A Delsarte–Yudin test of the harmonic frame {0, 1, 3, 7, 9, 13} modulo 18 as a ground state of exp(−4r²) on ℂP⁵

N = 18 pure states of a system with 6 levels act as classical particles. Unit vectors x and y have the distance r = √(1 − |⟨x,y⟩|²). The energy E sums exp(−4r²) over all 153 pairs, and E₀ is its minimum. The candidate is the states with amplitudes ω^(ja)/√6, where ω = exp(2πi/18), a runs over 0, 1, 3, 7, 9, 13, and j = 0, …, 17.

Bounds are rounded outwards (lower ones down, upper ones up). Unlike other decimals, differences from a bound (also as percentages) use its printed value.

Among the a, the differences 1, 2, …, 9 modulo 18 occur 1, 2, 1, 2, 1, 4, 1, 2, 2 times. So |Σ ω^(ja)|² = 1, 3, 7, 3, 1, 9, 1, 3, 16 for j = 1, …, 9, and dividing by 36 gives the squared overlaps.

With t = |⟨x,y⟩|², a pair has f(t) = exp(4t − 4). The zonal polynomials of ℂP⁵ are P₁ = (6t − 1)/5, P₂ = (28t² − 14t + 1)/15, P₃ = (120t³ − 108t² + 24t − 1)/35, … Decimals are calculated from unrounded values, and then rounded.
t | partners n | f | P₁ | P₂ | P₃
1/36 | 6 | 0.020468 | −1/6 | 41/972 | −23/1944
1/12 | 6 | 0.025562 | −1/10 | 1/540 | 23/2520
7/36 | 2 | 0.039866 | 1/30 | −43/972 | 181/13608
1/4 | 2 | 0.049787 | 1/10 | −1/20 | 1/280
4/9 | 1 | 0.10837 | 1/3 | 5/243 | −55/1701
So E/N = ½ Σ n f = 0.28193. The candidate's structure factors S_k = 1 + Σ n P_k are S₁ = 0, S₂ = 148/135, S₃ = 133/135, so it's a 1-design. Any configuration's S_k are sums of squares, and for h = Σ c_k P_k,
2E/N = 18c₀ − h(1) + Σ n (f − h) + Σ_(k≥1) c_k S_k.
A bound needs h ≤ f and c₁, c₂, … ≥ 0.

With S₁ = 0 the 17 partners have the mean t = 2/17, so Jensen's inequality suggests a tangent there. At t = 2/17, f = 0.029322 and f′ = 0.11729, so the tangent is h = 0.035072 + 0.097741 P₁. The slack f − h = (t − 2/17)² f⁽²⁾(ξ)/2 is nonnegative, like every derivative of f. Hence E₀/N ≥ (18c₀ − h(1))/2 ≈ (18 × 0.035072 − 0.13281)/2, and
0.2492 ≤ E₀/N ≤ 0.2820.

These bounds differ by 0.0328, which is 37% of the 0.0878 saved over random positions. Of the slack, 15.5% comes from t = 1/36, 2.4% from t = 1/12, 4.7% from t = 7/36, 15.1% from t = 1/4 and 62.3% from t = 4/9. The candidate is not a ground state: numerical descent reaches a verified E/N ≤ 0.2494, which is below the candidate's E/N by 0.0325, or 99% of the gap. So 0.2492 ≤ E₀/N ≤ 0.2494.